Ground-state phase diagram of the Ising model on the simple cubic lattice

The infinite simple cubic lattice consists of the integer points (x, y, z), with metric R² = x² + y² + z². Each site has a spin σ = ±1, and H = Σ J σᵢσⱼ, counting each pair once, with couplings labelled by symmetry class.

class | R² | example | pairs per site
1 | 1 | (0,0,0) to (1,0,0) | 3
2 | 2 | (0,0,0) to (1,1,0) | 6
6 | 6 | (0,0,0) to (2,1,1) | 12

Bound the ground-state energy per site, E₀, for all real J₁, J₂ and J₆.

With spatial averages C = ⟨σᵢσⱼ⟩, the energy per site is E = 3J₁C₁ + 6J₂C₂ + 12J₆C₆. An inequality that holds in every state of a small cluster can be averaged over all the cluster's symmetry images. That makes it a linear constraint on these moments in any configuration, periodic or not. Below, a, b, c, … are the values on a cluster's sites, in order, and brackets give the classes of their pairs.

On the right triangle a (0,0,0), b (1,0,0), c (0,1,0) [ab, ac in class 1; bc in 2], ⟨(b+c−a)²⟩ = 3 − 4C₁ + 2C₂ ≥ 1, as the sum is odd, so L₁ = 1 − 2C₁ + C₂ ≥ 0.
On the triangle a (1,0,0), b (2,1,0), c (0,0,1) [ab, ac in 2; bc in 6], (b+c−a)² ≥ 1 gives L₂ = 1 − 2C₂ + C₆ ≥ 0.
On (1,2,0), (0,0,1), (2,1,2) [all pairs in class 6], (a+b+c)² ≥ 1 gives L₃ = 1 + 3C₆ ≥ 0.
On (2,1,0), (1,2,0), (0,0,1) [ab in 2; ac, bc in 6], (a+b−c)² ≥ 1 gives L₄ = 1 + C₂ − 2C₆ ≥ 0.
On (1,0,0), (0,1,0), (0,0,1) [all pairs in class 2], (a+b+c)² ≥ 1 gives L₅ = 1 + 3C₂ ≥ 0.
On the sites of L₁, (a+b+c)² ≥ 1 gives L₆ = 1 + 2C₁ + C₂ ≥ 0.
On a (−1,−1,−1), b (0,0,0), c (1,0,0), d (0,1,0), e (1,1,0), f (0,0,1), g (1,0,1), k (0,1,1), add these lines, whose means follow the arrows:
  −(ce + cg + de + dk + fg + fk) − 4(bc + bd + bf) → −18C₁
  4(cd + cf + df) + be + bg + bk + eg + ek + gk → 18C₂
  −3(ac + ad + af) → −9C₆
  3ab − (ck + dg + ef) → 0, in a further class 3, with R² = 3
Over 2⁸ states the least sum is −9, so L₇ = 1 − 2C₁ + 2C₂ − C₆ ≥ 0.
On the sites of L₇, add:
  4(bc + bd + bf) + ce + cg + de + dk + fg + fk → 18C₁
  4(cd + cf + df) + be + bg + bk + eg + ek + gk → 18C₂
  −3(ac + ad + af) → −9C₆
  ck + dg + ef − 3ab → 0, in class 3
Over 2⁸ states the least sum is −9, so L₈ = 1 + 2C₁ + 2C₂ − C₆ ≥ 0.

These enclose a polytope with 7 vertices. As E is linear, its least value at a vertex bounds E₀ from below.

vertex | k with Lₖ = 0 | C₁ | C₂ | C₆ | E
I | 1, 2, 4, 7 | 1 | 1 | 1 | 3J₁ + 6J₂ + 12J₆
II | 1, 3, 5, 7 | 1/3 | −1/3 | −1/3 | J₁ − 2J₂ − 4J₆
III | 3, 5, 6, 8 | −1/3 | −1/3 | −1/3 | −J₁ − 2J₂ − 4J₆
IV | 2, 4, 6, 8 | −1 | 1 | 1 | 6J₂ + 12J₆ − 3J₁
V | 1, 2, 3 | 2/3 | 1/3 | −1/3 | 2J₁ + 2J₂ − 4J₆
VI | 4, 5, 7, 8 | 0 | −1/3 | 1/3 | 4J₆ − 2J₂
VII | 2, 3, 6 | −2/3 | 1/3 | −1/3 | 2J₂ − 2J₁ − 4J₆

Periodic structures realize these:
I: σ = +1 everywhere.
II: σ = −1 only where z ≡ 0 mod 2 (2-site cell).
III: σ = −1 only where y + z ≡ 0 mod 2 (2-site cell).
IV: σ = −1 only where x + y + z ≡ 0 mod 2 (2-site cell, rock-salt order).
V: σ = −1 only where z ≡ 0, 1 mod 4 (4-site cell).
VI: σ = −1 only where 2y + z ≡ 0, 1 mod 4 (4-site cell).
VII: σ = −1 only where 2x + 2y + z ≡ 0, 1 mod 4 (4-site cell).

As all 7 are realized, the bound is always exact. A realized vertex is a ground state wherever no adjacent vertex (in brackets) is lower:
I: J₁ + 4J₂ + 8J₆ ≤ 0 (II), J₁ ≤ 0 (IV), J₁ + 4J₂ + 16J₆ ≤ 0 (V), 3J₁ + 8J₂ + 8J₆ ≤ 0 (VI).
II: J₁ + 4J₂ + 8J₆ ≥ 0 (I), J₁ ≤ 0 (III), J₁ + 4J₂ ≥ 0 (V), 8J₆ ≥ J₁ (VI).
III: J₁ ≥ 0 (II), 4J₂ + 8J₆ ≥ J₁ (IV), J₁ + 8J₆ ≥ 0 (VI), 4J₂ ≥ J₁ (VII).
IV: J₁ ≥ 0 (I), J₁ ≥ 4J₂ + 8J₆ (III), 3J₁ ≥ 8J₂ + 8J₆ (VI), J₁ ≥ 4J₂ + 16J₆ (VII).
V: J₁ + 4J₂ + 16J₆ ≥ 0 (I), J₁ + 4J₂ ≤ 0 (II), J₁ ≤ 0 (VII).
VI: 3J₁ + 8J₂ + 8J₆ ≥ 0 (I), J₁ ≥ 8J₆ (II), J₁ + 8J₆ ≤ 0 (III), 8J₂ + 8J₆ ≥ 3J₁ (IV).
VII: J₁ ≥ 4J₂ (III), 4J₂ + 16J₆ ≥ J₁ (IV), J₁ ≥ 0 (V).

The last table starts from the box in which each moment has its own range, and admits the Lₖ by cluster size. It counts the region's vertices and those that a structure realizes. The searches whose results were kept took 1 s.

inequalities | vertices | realized | relative volume
none | 8 | 2 | 8.10
up to 3 sites | 8 | 6 | 1.10
up to 8 sites | 7 | 7 | 1.00